Closed-form bounds for a C₁₇H₁₃ radical with three hexagons in the Hubbard model

The molecule is C₁₇H₁₃, with the SMILES [CH2]c1ccc2c(c1)cc(C=C)c1ccccc12. Its 17 carbons, numbered in that order, have one π orbital each, and the 19 bonds are 1–2–…–7, 8–9–10–11, 12–13–14–15–16–17, 2–7, 5–17, 6–8, 9–12 and 12–17. The Hamiltonian is H = −t Σ hᵢⱼ + U Σ nᵢ↑nᵢ↓, where hᵢⱼ = Σσ (c†ᵢσ cⱼσ + h.c.) hops along a bond. Here t = 1 and U = 12, so energies are in units of t.

We bracket E₀, the lowest energy of this finite lattice model with 17 π electrons, from the bond graph and its spectrum. Working figures are rounded, while bounds come from interval arithmetic.

Bounds are rounded outwards (lower ones down, upper ones up), and working figures to the nearest. Gaps and percentages come from the printed bounds, and a percentage after “at least” is rounded down.

The graph is bipartite, with the nine atoms 1, 3, 5, 7, 8, 10, 12, 14 and 16 on one sublattice and eight on the other, so by Lieb's theorem the ground state has spin 1/2. Its adjacency matrix A has one zero eigenvalue, and the others are ±x, where y = x² solves y⁸ − 19y⁷ + 144y⁶ − 566y⁵ + 1254y⁴ − 1590y³ + 1112y² − 382y + 46 = 0. So x = 2.48332, 2.03789, 1.74215, 1.47682, 1.20323, 1, 0.87991 and 0.49200. Dropping the repulsion gives E₀ ≥ −2Σx ≥ −22.631.

At half filling the repulsion equals 6Σ(nᵢ − 1)². Give each atom all of its repulsion and half of each hop. Its d neighbours act as one orbital with hopping √d/2, so that star's lowest energy is 3 − √(9 + d). With two of degree 1, nine of degree 2 and six of degree 3, E₀ ≥ −2×0.1623 − 9×0.3167 − 6×0.4642 = −5.9601.

Langer and Mattis's bound splits H − 51 by spin, into two copies of Tσ + 3Σsᵢ(nᵢσ − ½), where Tσ is one spin's hopping and sᵢ = 2nᵢ,−σ − 1 = ±1 is conserved. With s the diagonal matrix of those signs, each is at least −½tr√(A² + 9 − 3(As + sA)). Changing sign on one sublattice reverses only the last term, so by concavity it can be dropped:
E₀ ≥ 51 − tr√(A² + 9) ≈ 51 − 2(3.8945 + 3.6267 + 3.4692 + 3.3438 + 3.2323 + 3.1623 + 3.1264 + 3.0401) − 3 = −5.7906, and the certified bound is E₀ ≥ −5.791.

Counting closed walks avoids the eigenvalues. From tr A² = 38, Jensen's inequality gives E₀ ≥ 51 − 17√(38/17 + 9) ≥ −5.983. The graph has 19 bonds, 27 two-bond paths, 38 three-bond paths, six three-armed stars and three 6-cycles, so tr A⁴ = 2×19 + 4×27 = 146 and tr A⁶ = 2×19 + 12×27 + 6×38 + 12×6 + 12×3 = 698. The Gauss rule with these moments of y = x² has nodes at the roots of 173y² − 1053y + 868, 0.983 and 5.104, with weights 11.834 and 5.166. It can only overestimate √(y + 9), whose fourth derivative is negative, so E₀ ≥ −5.792, which recovers 99% of the 0.192 that Jensen lost.

For upper bounds, let the two spins fill the negative levels of −A with opposite staggered potentials ±Δ. At Δ = 5.8, with ω = √(x² + Δ²), each eigenvalue ±x contributes −x²/ω to the hopping energy and Δ/ω to the total staggered moment.

x | eigenvalues | ω | x²/ω | Δ/ω
2.48332 | 2 | 6.30927 | 0.97743 | 0.91928
2.03789 | 2 | 6.14760 | 0.67555 | 0.94346
1.74215 | 2 | 6.05600 | 0.50117 | 0.95773
1.47682 | 2 | 5.98506 | 0.36441 | 0.96908
1.20323 | 2 | 5.92349 | 0.24441 | 0.97915
1.00000 | 2 | 5.88558 | 0.16991 | 0.98546
0.87991 | 2 | 5.86637 | 0.13198 | 0.98869
0.49200 | 2 | 5.82083 | 0.04159 | 0.99642
0.00000 | 1 | 5.80000 | 0.00000 | 1.00000

The hopping energy is −6.21290, and the moment per atom is m = 0.969326. Each atom's double occupancy is (1 − mᵢ²)/4, and uneven moments only lower the total, so this spin-density wave's repulsion is at most 51(1 − m²) ≈ 3.08076, and E₀ ≤ −3.132. A self-consistent unrestricted determinant reaches −3.135, with |n↑ − n↓| = 0.99 (1, 11), 0.97 (3, 4, 7, 8, 10, 13, 14, 15, 16) and 0.96 (2, 5, 6, 9, 12, 17) on the atoms in brackets.

A product of singlets puts the six-electron ground state on the hexagons {2, 3, 4, 5, 6, 7} and {12, 13, 14, 15, 16, 17} (at most −1.3998 each) and the two-electron one on 8–9 and 10–11 (6 − √40 = −0.3246 each), and leaves one electron on atom 1. The other five bonds average to zero, so E₀ ≤ −3.448.

With the product of singlets, −5.791 ≤ E₀ ≤ −3.448, a gap of 68% of that state's binding energy from separate atoms. A matrix-product state of bond dimension 200 reaches −4.108, so at least 28% of that gap is on the upper side. The ground state is also a trial state at any other U′, with energy E₀ + (U′ − 12)D, where D = Σ⟨nᵢ↑nᵢ↓⟩. Langer and Mattis's bound is −9.257 at U′ = 6.5 and −2.664 at U′ = 28, so (−2.664 + 4.108)/16 ≤ D ≤ (−4.108 + 9.257)/5.5. The mean double occupancy D/17 therefore lies between 0.005 and 0.056.